# A lower bound that keeps the on-site repulsion, by freezing one spin at a time: 5 electrons in 4 orbitals of the radical C[C]=CN

The radical C₃H₆N (SMILES C[C]=CN, with its heavy atoms numbered from the left). Bond lengths in Å: C1–C2 1.46. We keep 5 electrons in 4 atom-centred combinations of ROHF/6-31G orbitals of the doublet, and freeze the other 26. They are 1 = sp(C1→C2), 2 = sp(C2→C1), 3 = sp(N), 4 = sp(C2). Only the Coulomb integrals (pp|qq) and the larger exchange integrals (pq|pq) are kept, and the mean field of the others is included in h.

H = Σ h_pq E_pq + ½ Σ (pq|rs) (E_pq E_rs − δ_qr E_ps), where E_pq = a†_p↑ a_q↑ + a†_p↓ a_q↓. It is defined by these rounded integrals, in units of 10 millihartree, with h_pq = h_qp and (pq|rs) = (qp|rs) = (rs|pq). Any others are zero.
h11 = −161, h22 = −192, h33 = −171, h44 = −168, h12 = −49, h14 = 2, h24 = −7, h34 = −1
(11|11) = 79, (11|22) = 51, (11|33) = 16, (11|44) = 35, (22|22) = 84, (22|33) = 20, (22|44) = 56, (33|33) = 68, (33|44) = 21, (44|44) = 57
(24|24) = 6

Proved bounds are rounded outwards, gaps and percentages come from the printed bounds, and a number after “at most” is rounded up. Means, estimates and other approximate numbers below are rounded one at a time, so a list of them can miss its exact total in the last digit, and one that shows as zero may just be small.

The aim is to bound the lowest energy E of 5 electrons from below, by an argument whose matrices have only one row for each orbital. Write n1 = E_11, T12 = E_12 + E_21 and so on, and |A|² = A†A.

## A trial state

For an upper bound use a Gutzwiller state ψ. Start from the determinant with these molecular orbitals, given as unnormalized combinations of orbitals 1 to 4:
two electrons in each of (20, 18, 0, 1) and (0, 0, 1, 0)
one up electron in (−2, 1, 0, 20)
Expand it in occupations of the original orbitals, and multiply each term by g_p for every doubly occupied p, with g = (0.75, 0.95, 1, 1).
Summing exactly over its 9 determinants gives, for the occupations and the main hops,
⟨n1⟩ ≈ 1.00, ⟨n2⟩ ≈ 1.01, ⟨n3⟩ ≈ 2.00, ⟨n4⟩ ≈ 0.99, ⟨T12⟩ ≈ 1.96, ⟨T24⟩ ≈ 0.19
The one-electron part of H has the mean −960.89 and the repulsion 334.21, both rounded up, so E ≤ −626.68.

## Dropping the fluctuations

Measure the charges from round values near their means, δn = n − (1, 1, 2, 1), and let W = ½ Σ (pp|qq) δn_p δn_q, summed over all p and q. Each exchange integral contributes ½ (pq|pq)(T_pq² − n_p − n_q) to H. Centre its square in the same way, and let
X = 3(T24 − 0.2)²
Then
H − W − X = −502.12 − 3.5 n1 − 6 n2 − 12 n3 − 9.5 n4 − 49 T12 + 2 T14 − 5.8 T24 − T34
Call the matrix of this one-electron operator F. Its eigenvalues, rounded down and checked exactly, are −53.94, −12.4, −9.49 and 44.81. The Coulomb matrix (pp|qq) is positive definite, so dropping W and X and filling the lowest levels gives Onsager's bound, E ≥ −502.12 − 2·53.94 − 2·12.4 − 9.49 = −644.29.

That is about 17.61 below the upper bound, and ⟨W⟩ in ψ accounts for 12.80 of it, because hopping keeps the charges fluctuating:
⟨δn1²⟩ ≈ 0.42, ⟨δn2²⟩ ≈ 0.42, ⟨δn3²⟩ ≈ 0.00, ⟨δn4²⟩ ≈ 0.01

## How much on-site repulsion can be kept

The next argument can handle on-site terms ½ u_p δn_p², so take as much of them out of W as leaves the rest a sum of squares. Then Σ u_p c_p² can't exceed Σ (pp|qq) c_p c_q for any charges c that add up to zero. The tightest limits from moving one charge between two orbitals, along with the tightest for each orbital, are
u1 + u2 ≤ 61, u1 + u4 ≤ 66, u2 + u4 ≤ 29, u3 + u4 ≤ 83
W is smallest on a pattern of charges near c = (1, −4, −1, 4), which gives the limit u1 + 16 u2 + u3 + 16 u4 ≤ 443.
Each unit of u_p gains about ½ ⟨δn_p²⟩, and the estimates here use unrounded values. Equal values can go up to about 12.8, for an estimated gain of 5.4. By this estimate, it is better to spend where the fluctuation is largest for its coefficient in these limits. Within the limits from every possible c, we maximize a weighted sum of the √(u_p + ū), where ū is the limit for equal values. We try weighting by the fluctuations, and then by how fast each u_p raises the next argument's bound, and keep the u with the higher bound. Tuning numerically gives
u = (42, 14, 0, 0), with an estimated gain of 11.7.
With these values, the rest of W is smallest on a pattern of charges near c = (−4, 5, 1, −2), which gives the limit 16 u1 + 25 u2 + u3 + 4 u4 ≤ 1048.
The δn add up to zero, so eliminate δn4 from W′ = W − ½ Σ u_p δn_p² and complete the square in each of the others in turn. The weights are about 12, 1.5 and 11, all positive, so W′ ≥ 0, and dropping it leaves a Hubbard model.

## Freezing one spin at a time

Let z_p = n_p − 1 and s_pσ = 2 a†_pσ a_pσ − 1, which is ±1. Then ½ u_p z_p² = Δ_p (1 + s_p↑ s_p↓), with Δ = u/4. Following Langer and Mattis, give half of this interaction to each spin. The up electrons then move in a potential ±Δ_p that the down electrons set:
K↑ = Σ M_pq (a†_p↑ a_q↑ − ½ δ_pq), with M_pq = f_pq + δ_pq Δ_p s_p↓,
and likewise for K↓. Off the diagonal, f = F. On it, f_pp = F_pp − u_p z̄_p − μ − v_p, where z̄ = z − δn is roughly the mean of z, and μ is a chemical potential, which is tuned, and usually puts zero between the filled and empty eigenvalues of f, or near a half-filled one. The terms v_p z_p are held back to cancel ones that the squares will produce, so v is adjusted to match those, both before and after the squares are rounded. Take
Δ = (10.5, 3.5, 0, 0)
z̄ = (0, 0, 1, 0)
μ = −9
v = (−0.5, −0.1, 0, 0)
Then f has the diagonal (6, 3.1, −3, −0.5). The constant gains tr F + Σ Δ + ½ Σ u z̄² + μ Σ z, and becomes −502.12 − 31 + 14 − 9 = −528.12. So
H ≥ K↑ + K↓ − 528.12 − 0.5 z1 − 0.1 z2

For two vectors χ and φ, let C = Σ χ_p a_p↑ and B = Σ (Mφ)_p a_p↑. The s_p↓ commute with every a_q↑, so B†B + BB† is just |Mφ|², and the terms with six fermion operators cancel between these two squares:
|wC + B|² + |wC† − B†|² = w² |χ|² + |Mφ|² + w ([C†, B] + [B†, C])
If the χ and φ run over dual bases, the commutators add up to 4K↑. Since s² = 1, |Mφ|² = φ·Qφ + 2 Σ Δ_p φ_p (fφ)_p s_p↓, where Q = f² + Δ². So, dividing by 4w and adding the two spins,
K↑ + K↓ ≥ −Σ (w |χ|² + φ·Qφ/w)/2 − Σ r_p z_p, with r_p = Δ_p Σ φ_p (fφ)_p/w,
where the unlabelled sums run over the basis, and each member has its own w > 0. Call the first sum the cost. The lower triangle of Q, rounded, is
1: 2551
2: −458, 2457
3: −2, 6, 10
4: 295, −113, 4, 39

## Choosing the basis

The simplest choice makes χ = φ each orbital in turn, with w = √Q_pp. The cost is then about 50.5 + 49.6 + 3.2 + 6.2 = 109.5, which would give about −637.6 if the terms in z still cancelled. That wastes the off-diagonal part of Q. Replacing the basis vector φ⁽ᵏ⁾ by φ⁽ᵏ⁾ − x φ⁽ʲ⁾, and χ⁽ʲ⁾ by χ⁽ʲ⁾ + x χ⁽ᵏ⁾, keeps the bases dual. To second order it is best at x = Q_jk/(w_j (w_j + w_k)), where it gains Q_jk²/(2 w_j w_k (w_j + w_k)). These are the pairs with a Q_jk that is not rounded to zero, or the twelve largest if there are more, worked out from the unrounded Q.

| j, k | x | estimated gain |
| --- | --- | --- |
| 1, 2 | −0.09 | 0.42 |
| 1, 3 | 0.00 | 0.00 |
| 1, 4 | 0.10 | 2.44 |
| 2, 3 | 0.00 | 0.00 |
| 2, 4 | −0.04 | 0.37 |
| 3, 4 | 0.12 | 0.03 |

No basis can bring the cost below the trace of √Q, which is about 104.6. That is reached when Σ w χχᵀ = √Q, so take the χ from completing squares in √Q, which to first order gives the x above. We choose the basis before the last adjustment of v, and so with a Q slightly different from the one shown. The dual vectors φ form a triangular matrix. Round it to one decimal, move entries below its diagonal by 0.1 where that lowers the cost, and drop those that gain almost nothing. The χ are then the exact duals of the φ, and are shown rounded. Each w is near √(φ·Qφ/|χ|²), and each cost (w |χ|² + φ·Qφ/w)/2 is rounded up.

| φ | χ | φ·Qφ | w | cost |
| --- | --- | --- | --- | --- |
| (1, 0, 0, 0) | (1, −0.1, 0, 0.1) | 2551.3 | 50 | 51.02 |
| (0.1, 1, 0, 0) | (0, 1, 0, 0) | 2391 | 49 | 48.9 |
| (0, 0, 1, 0) | (0, 0, 1, 0.2) | 10 | 3.1 | 3.23 |
| (−0.1, 0, −0.2, 1) | (0, 0, 0, 1) | 4.28 | 2.1 | 2.07 |

They give r ≈ (−0.477, −0.129, 0.000, 0.000). Since |z_p| ≤ 1, what is left of Σ (v_p − r_p) z_p is at least −0.06. Hence
E ≥ −528.12 − 51.02 − 48.9 − 3.23 − 2.07 − 0.06 = −633.4
which closes 62% of the gap between Onsager's bound and the upper bound.

## Where the slack is

The lower bound is at most 6.72 below the upper bound. Evaluating each nonnegative part in ψ shows where that slack lies.

| part | slack |
| --- | --- |
| W′, the repulsion that was dropped | 1.13 |
| X, the exchange squares | 2.97 |
| the squares of the first row | 0.06 |
| the squares of the second row | 0.30 |
| the squares of the third row | 0.23 |
| the squares of the fourth row | 1.94 |
| rounding, and the leftover terms in z | 0.08 |
| rounding of the total and of the rows above | 0.01 |

## Result

So −633.40 ≤ E ≤ −626.68 is proved for this Hamiltonian. The window is 6.72 wide (about 67 millihartree). Diagonalizing in floating point gives E ≈ −626.88, which isn't part of the proof.

# The same method for the π electrons of the benzenium ion with its C6–H12 and C6–H13 bonds stretched to 1.95 Å

The benzenium ion (C₆H₇⁺, SMILES C1=C[CH+]C=CC1, with its heavy atoms numbered from the left), with its C6–H12 and C6–H13 bonds stretched from 1.10 to 1.95 Å. Bond lengths in Å: C1–C2, C4–C5 1.37; C2–C3, C3–C4 1.40. We keep 4 electrons in 5 atom-centred combinations of RHF/6-31G orbitals, and freeze the other 38. They are 1 = p(C1), 2 = p(C2), 3 = p(C3), 4 = p(C4), 5 = p(C5). Only the Coulomb integrals (pp|qq) are kept, and the mean field of the others is included in h.

H = Σ h_pq E_pq + ½ Σ (pq|rs) (E_pq E_rs − δ_qr E_ps), where E_pq = a†_p↑ a_q↑ + a†_p↓ a_q↓. It is defined by these rounded integrals, in units of 10 millihartree, with h_pq = h_qp and (pq|rs) = (qp|rs) = (rs|pq). Any others are zero.
h11 = −114, h22 = −131, h33 = −133, h44 = −131, h55 = −114, h12 = −16, h14 = −2, h15 = 6, h23 = −14, h24 = 1, h25 = −2, h34 = −14, h45 = −16
(11|11) = 58, (11|22) = 32, (11|33) = 21, (11|44) = 18, (11|55) = 22, (22|22) = 62, (22|33) = 32, (22|44) = 20, (22|55) = 18, (33|33) = 61, (33|44) = 32, (33|55) = 21, (44|44) = 62, (44|55) = 32, (55|55) = 58

The aim is to bound the lowest energy E of 4 electrons from below, by an argument whose matrices have only one row for each orbital.

## A trial state

For an upper bound use a Gutzwiller state ψ. Start from the determinant with these molecular orbitals, given as unnormalized combinations of orbitals 1 to 5:
two electrons in each of (16, 20, 11, 0, −4) and (−4, 0, 11, 20, 16)
Expand it in occupations of the original orbitals, and multiply each term by g_p for every doubly occupied p, with g = (0.6, 0.8, 0.7, 0.8, 0.6).
Summing exactly over its 100 determinants gives, for the occupations and the main hops,
⟨n1⟩ ≈ 0.66, ⟨n2⟩ ≈ 1.02, ⟨n3⟩ ≈ 0.63, ⟨n4⟩ ≈ 1.02, ⟨n5⟩ ≈ 0.66, ⟨T12⟩ ≈ 1.52, ⟨T15⟩ ≈ −0.59, ⟨T23⟩ ≈ 1.10, ⟨T34⟩ ≈ 1.10, ⟨T45⟩ ≈ 1.52
The one-electron part of H has the mean −584.407 and the repulsion 166.321, both rounded up, so E ≤ −418.08.

## Dropping the fluctuations

Measure the charges from round values near their means, δn = n − (0.7, 1, 0.6, 1, 0.7), and let W = ½ Σ (pp|qq) δn_p δn_q, summed over all p and q. Then
H − W = −258.22 − 24.4 n1 − 25.8 n2 − 33.5 n3 − 25.8 n4 − 24.4 n5 − 16 T12 − 2 T14 + 6 T15 − 14 T23 + T24 − 2 T25 − 14 T34 − 16 T45
Its eigenvalues, rounded down and checked exactly, are −53.56, −42.72, −25.21, −14.49 and 2.05. The Coulomb matrix (pp|qq) is positive definite, so dropping W and filling the lowest levels gives Onsager's bound, E ≥ −258.22 − 2·53.56 − 2·42.72 = −450.78.

That is about 32.70 below the upper bound, and ⟨W⟩ in ψ accounts for 27.98 of it, because hopping keeps the charges fluctuating:
⟨δn1²⟩ ≈ 0.33, ⟨δn2²⟩ ≈ 0.39, ⟨δn3²⟩ ≈ 0.36, ⟨δn4²⟩ ≈ 0.39, ⟨δn5²⟩ ≈ 0.33

## How much on-site repulsion can be kept

The next argument can handle on-site terms ½ u_p δn_p², so take as much of them out of W as leaves the rest a sum of squares. Then Σ u_p c_p² can't exceed Σ (pp|qq) c_p c_q for any charges c that add up to zero. The tightest limits from moving one charge between two orbitals, along with the tightest for each orbital, are
u1 + u2 ≤ 56, u2 + u3 ≤ 59, u3 + u4 ≤ 59, u4 + u5 ≤ 56
W is smallest on a pattern of charges near c = (1, −2, 2, −2, 1), which gives the limit u1 + 4 u2 + 4 u3 + 4 u4 + u5 ≤ 316.
Equal values can go up to about 22.4, for an estimated gain of 20.3. Tuning numerically gives
u = (26, 21, 23, 21, 26), with an estimated gain of 21.1.
The δn add up to zero, so eliminate δn5 from W′ = W − ½ Σ u_p δn_p² and complete the square in each of the others in turn. The weights are about 10, 4.1, 1.2 and 0.25, all positive, so W′ ≥ 0, and dropping it leaves a Hubbard model.

## Freezing one spin at a time

Take
Δ = (6.5, 5.25, 5.75, 5.25, 6.5)
z̄ = (−0.3, 0, −0.4, 0, −0.3)
μ = −32
v = (2.5, −0.3, 1.5, 0.2, 2.8)
Then f has the diagonal (12.9, 6.5, 6.2, 6, 12.6). The constant gains tr F + Σ Δ + ½ Σ u z̄² + μ Σ z, and becomes −258.22 − 133.9 + 29.25 + 4.18 + 32 = −326.69. So
H ≥ K↑ + K↓ − 326.69 + 2.5 z1 − 0.3 z2 + 1.5 z3 + 0.2 z4 + 2.8 z5

The lower triangle of Q, rounded, is
1: 505
2: −324, 527
3: 252, −192, 464
4: −150, 273, −185, 521
5: 217, −150, 252, −312, 497

## Choosing the basis

The simplest choice makes χ = φ each orbital in turn, with w = √Q_pp. The cost is then about 22.5 + 23.0 + 21.5 + 22.8 + 22.3 = 112.1, which would give about −438.8 if the terms in z still cancelled. That wastes the off-diagonal part of Q. These are the pairs with a Q_jk that is not rounded to zero, or the twelve largest if there are more, worked out from the unrounded Q.

| j, k | x | estimated gain |
| --- | --- | --- |
| 1, 2 | −0.32 | 2.25 |
| 1, 3 | 0.25 | 1.49 |
| 1, 4 | −0.15 | 0.48 |
| 1, 5 | 0.22 | 1.05 |
| 2, 3 | −0.19 | 0.84 |
| 2, 4 | 0.26 | 1.55 |
| 2, 5 | −0.14 | 0.49 |
| 3, 4 | −0.19 | 0.78 |
| 3, 5 | 0.27 | 1.51 |
| 4, 5 | −0.30 | 2.12 |

No basis can bring the cost below the trace of √Q, which is about 101.5. That is reached when Σ w χχᵀ = √Q, so take the χ from completing squares in √Q, which to first order gives the x above.

| φ | χ | φ·Qφ | w | cost |
| --- | --- | --- | --- | --- |
| (1, 0, 0, 0, 0) | (1, −0.4, 0.24, −0.044, 0.221) | 505 | 20 | 25.31 |
| (0.4, 1, 0, 0, 0) | (0, 1, −0.1, 0.31, −0.01) | 348 | 18 | 19.63 |
| (−0.2, 0.1, 1, 0, 0) | (0, 0, 1, −0.1, 0.23) | 363 | 18 | 19.65 |
| (−0.1, −0.3, 0.1, 1, 0) | (0, 0, 0, 1, −0.3) | 394 | 19 | 20.73 |
| (−0.2, −0.1, −0.2, 0.3, 1) | (0, 0, 0, 0, 1) | 266.6 | 16 | 16.34 |

They give r ≈ (2.52, −0.32, 1.55, 0.15, 2.76). Since |z_p| ≤ 1, what is left of Σ (v_p − r_p) z_p is at least −0.18. Hence
E ≥ −326.69 − 25.31 − 19.63 − 19.65 − 20.73 − 16.34 − 0.18 = −428.53
which closes 68% of the gap between Onsager's bound and the upper bound.

## Where the slack is

The lower bound is at most 10.45 below the upper bound.

| part | slack |
| --- | --- |
| W′, the repulsion that was dropped | 6.90 |
| the squares of the first row | 0.79 |
| the squares of the second row | 0.37 |
| the squares of the third row | 1.04 |
| the squares of the fourth row | 0.38 |
| the squares of the fifth row | 0.73 |
| rounding, and the leftover terms in z | 0.22 |
| rounding of the total and of the rows above | 0.02 |

## Result

So −428.53 ≤ E ≤ −418.08 is proved for this Hamiltonian. The window is 10.45 wide (about 105 millihartree). Diagonalizing in floating point gives E ≈ −418.83, which isn't part of the proof.

# The same method for the π electrons of dinitrogen trioxide with its N3–O4 and N3–O5 bonds stretched to 1.40 Å

Dinitrogen trioxide (N₂O₃, SMILES O=N[N+](=O)[O-], with its heavy atoms numbered from the left), with its N3–O4 and N3–O5 bonds stretched from 1.18 to 1.40 Å. Bond lengths in Å: O1–N2 1.16. We keep 6 electrons in 5 atom-centred combinations of RHF/6-31G orbitals, and freeze the other 32. They are 1 = p(O1), 2 = p(N2), 3 = p(N3), 4 = p(O4), 5 = p(O5). Only the Coulomb integrals (pp|qq) are kept, and the mean field of the others is included in h.

H = Σ h_pq E_pq + ½ Σ (pq|rs) (E_pq E_rs − δ_qr E_ps), where E_pq = a†_p↑ a_q↑ + a†_p↓ a_q↓. It is defined by these rounded integrals, in millihartree, with h_pq = h_qp and (pq|rs) = (qp|rs) = (rs|pq). Any others are zero.
h11 = −1958, h22 = −1965, h33 = −2205, h44 = −1976, h55 = −2044, h12 = −179, h13 = 2, h14 = 2, h15 = −6, h23 = −67, h24 = 1, h25 = 3, h34 = −107, h35 = −108, h45 = 13
(11|11) = 831, (11|22) = 389, (11|33) = 220, (11|44) = 147, (11|55) = 200, (22|22) = 763, (22|33) = 296, (22|44) = 200, (22|55) = 200, (33|33) = 747, (33|44) = 340, (33|55) = 340, (44|44) = 789, (44|55) = 199, (55|55) = 788

The aim is to bound the lowest energy E of 6 electrons from below, by an argument whose matrices have only one row for each orbital.

## A trial state

For an upper bound use a Gutzwiller state ψ. Start from the determinant with these molecular orbitals, given as unnormalized combinations of orbitals 1 to 5:
two electrons in each of (50, 29, 3, 0, 0), (−2, 1, 16, −4, 50) and (−2, 2, 17, 50, −4)
Expand it in occupations of the original orbitals, and multiply each term by g_p for every doubly occupied p, with g = (0.4, 0.85, 0.8, 0.3, 0.35).
Summing exactly over its 100 determinants gives, for the occupations and the main hops,
⟨n1⟩ ≈ 1.09, ⟨n2⟩ ≈ 0.92, ⟨n3⟩ ≈ 1.13, ⟨n4⟩ ≈ 1.36, ⟨n5⟩ ≈ 1.50, ⟨T12⟩ ≈ 1.72, ⟨T23⟩ ≈ 0.27, ⟨T34⟩ ≈ 1.28, ⟨T35⟩ ≈ 1.21
The one-electron part of H has the mean −12793.7 and the repulsion 4415.9, both rounded up, so E ≤ −8377.8.

## Dropping the fluctuations

Measure the charges from round values near their means, δn = n − (1.1, 0.9, 1.1, 1.4, 1.5), and let W = ½ Σ (pp|qq) δn_p δn_q, summed over all p and q. Then
H − W = −6448.655 − 361.5 n1 − 326.3 n2 − 262.4 n3 − 251.7 n4 − 203.4 n5 − 179 T12 + 2 T13 + 2 T14 − 6 T15 − 67 T23 + T24 + 3 T25 − 107 T34 − 108 T35 + 13 T45
Its eigenvalues, rounded down and checked exactly, are −533.7, −391.7, −241.1, −172.5 and −66.5. The Coulomb matrix (pp|qq) is positive definite, so dropping W and filling the lowest levels gives Onsager's bound, E ≥ −6448.655 − 2·533.7 − 2·391.7 − 2·241.1 = −8781.655.

That is about 403.9 below the upper bound, and ⟨W⟩ in ψ accounts for 316.4 of it, because hopping keeps the charges fluctuating:
⟨δn1²⟩ ≈ 0.26, ⟨δn2²⟩ ≈ 0.27, ⟨δn3²⟩ ≈ 0.37, ⟨δn4²⟩ ≈ 0.26, ⟨δn5²⟩ ≈ 0.27

## How much on-site repulsion can be kept

The next argument can handle on-site terms ½ u_p δn_p², so take as much of them out of W as leaves the rest a sum of squares. Then Σ u_p c_p² can't exceed Σ (pp|qq) c_p c_q for any charges c that add up to zero. The tightest limits from moving one charge between two orbitals, along with the tightest for each orbital, are
u1 + u2 ≤ 816, u2 + u3 ≤ 918, u3 + u4 ≤ 856, u3 + u5 ≤ 855
W is smallest on a pattern of charges near c = (1, −2, 3, −1, −1), which gives the limit u1 + 4 u2 + 9 u3 + u4 + u5 ≤ 5619.
Equal values can go up to about 348, for an estimated gain of 249. Tuning numerically gives
u = (368, 368, 240, 596, 532), with an estimated gain of 292.
With these values, the rest of W is smallest on a pattern of charges near c = (1, −2, −1, 3, −1), which gives the limit u1 + 4 u2 + u3 + 9 u4 + u5 ≤ 8035.
The δn add up to zero, so eliminate δn5 from W′ = W − ½ Σ u_p δn_p² and complete the square in each of the others in turn. The weights are about 160, 31, 5.3 and 1.0, all positive, so W′ ≥ 0, and dropping it leaves a Hubbard model.

## Freezing one spin at a time

Take
Δ = (92, 92, 60, 149, 133)
z̄ = (0.1, −0.1, 0.1, 0.4, 0.5)
μ = −260
v = (−26.3, 7.5, 4.6, −81.1, −71.4)
Then f has the diagonal (−112, −37, −31, −149, −138). The constant gains tr F + Σ Δ + ½ Σ u z̄² + μ Σ z, and becomes −6448.655 − 1405.3 + 526 + 119.06 − 260 = −7468.895. So
H ≥ K↑ + K↓ − 7468.895 − 26.3 z1 + 7.5 z2 + 4.6 z3 − 81.1 z4 − 71.4 z5

The lower triangle of Q, rounded, is
1: 53093
2: 26521, 46373
3: 12141, 3767, 32167
4: −993, 6664, 17793, 56025
5: 773, 7798, 16648, 7816, 48611

## Choosing the basis

The simplest choice makes χ = φ each orbital in turn, with w = √Q_pp. The cost is then about 230 + 215 + 179 + 237 + 220 = 1081, which would give about −8550 if the terms in z still cancelled. That wastes the off-diagonal part of Q. These are the pairs with a Q_jk that is not rounded to zero, or the twelve largest if there are more, worked out from the unrounded Q.

| j, k | x | estimated gain |
| --- | --- | --- |
| 1, 2 | 0.26 | 15.9 |
| 1, 3 | 0.13 | 4.4 |
| 1, 4 | −0.01 | 0.0 |
| 1, 5 | 0.01 | 0.0 |
| 2, 3 | 0.04 | 0.5 |
| 2, 4 | 0.07 | 1.0 |
| 2, 5 | 0.08 | 1.5 |
| 3, 4 | 0.24 | 9.0 |
| 3, 5 | 0.23 | 8.8 |
| 4, 5 | 0.07 | 1.3 |

No basis can bring the cost below the trace of √Q, which is about 1035. That is reached when Σ w χχᵀ = √Q, so take the χ from completing squares in √Q, which to first order gives the x above.

| φ | χ | φ·Qφ | w | cost |
| --- | --- | --- | --- | --- |
| (1, 0, 0, 0, 0) | (1, 0.3, 0.1, −0.04, −0.04) | 53093 | 220 | 242.1 |
| (−0.3, 1, 0, 0, 0) | (0, 1, 0, 0.1, 0.1) | 35239 | 186 | 189.6 |
| (−0.1, 0, 1, 0, 0) | (0, 0, 1, 0.3, 0.3) | 30270 | 160 | 189 |
| (0.1, −0.1, −0.3, 1, 0) | (0, 0, 0, 1, 0) | 46675 | 216 | 216.1 |
| (0.1, −0.1, −0.3, 0, 1) | (0, 0, 0, 0, 1) | 40074 | 200 | 200.2 |

They give r ≈ (−25.7, 7.6, 4.1, −80.6, −70.8). Since |z_p| ≤ 1, what is left of Σ (v_p − r_p) z_p is at least −2.3. Hence
E ≥ −7468.895 − 242.1 − 189.6 − 189 − 216.1 − 200.2 − 2.3 = −8508.195
which closes 68% of the gap between Onsager's bound and the upper bound.

## Where the slack is

The lower bound is at most 130.4 below the upper bound.

| part | slack |
| --- | --- |
| W′, the repulsion that was dropped | 24.8 |
| the squares of the first row | 7.3 |
| the squares of the second row | 3.4 |
| the squares of the third row | 20.1 |
| the squares of the fourth row | 33.6 |
| the squares of the fifth row | 39.0 |
| rounding, and the leftover terms in z | 2.0 |
| rounding of the total and of the rows above | 0.2 |

## Result

So, rounding outwards, −8508.2 ≤ E ≤ −8377.8 is proved for this Hamiltonian. The window is 130.4 millihartree wide. Diagonalizing in floating point gives E ≈ −8380.0, which isn't part of the proof.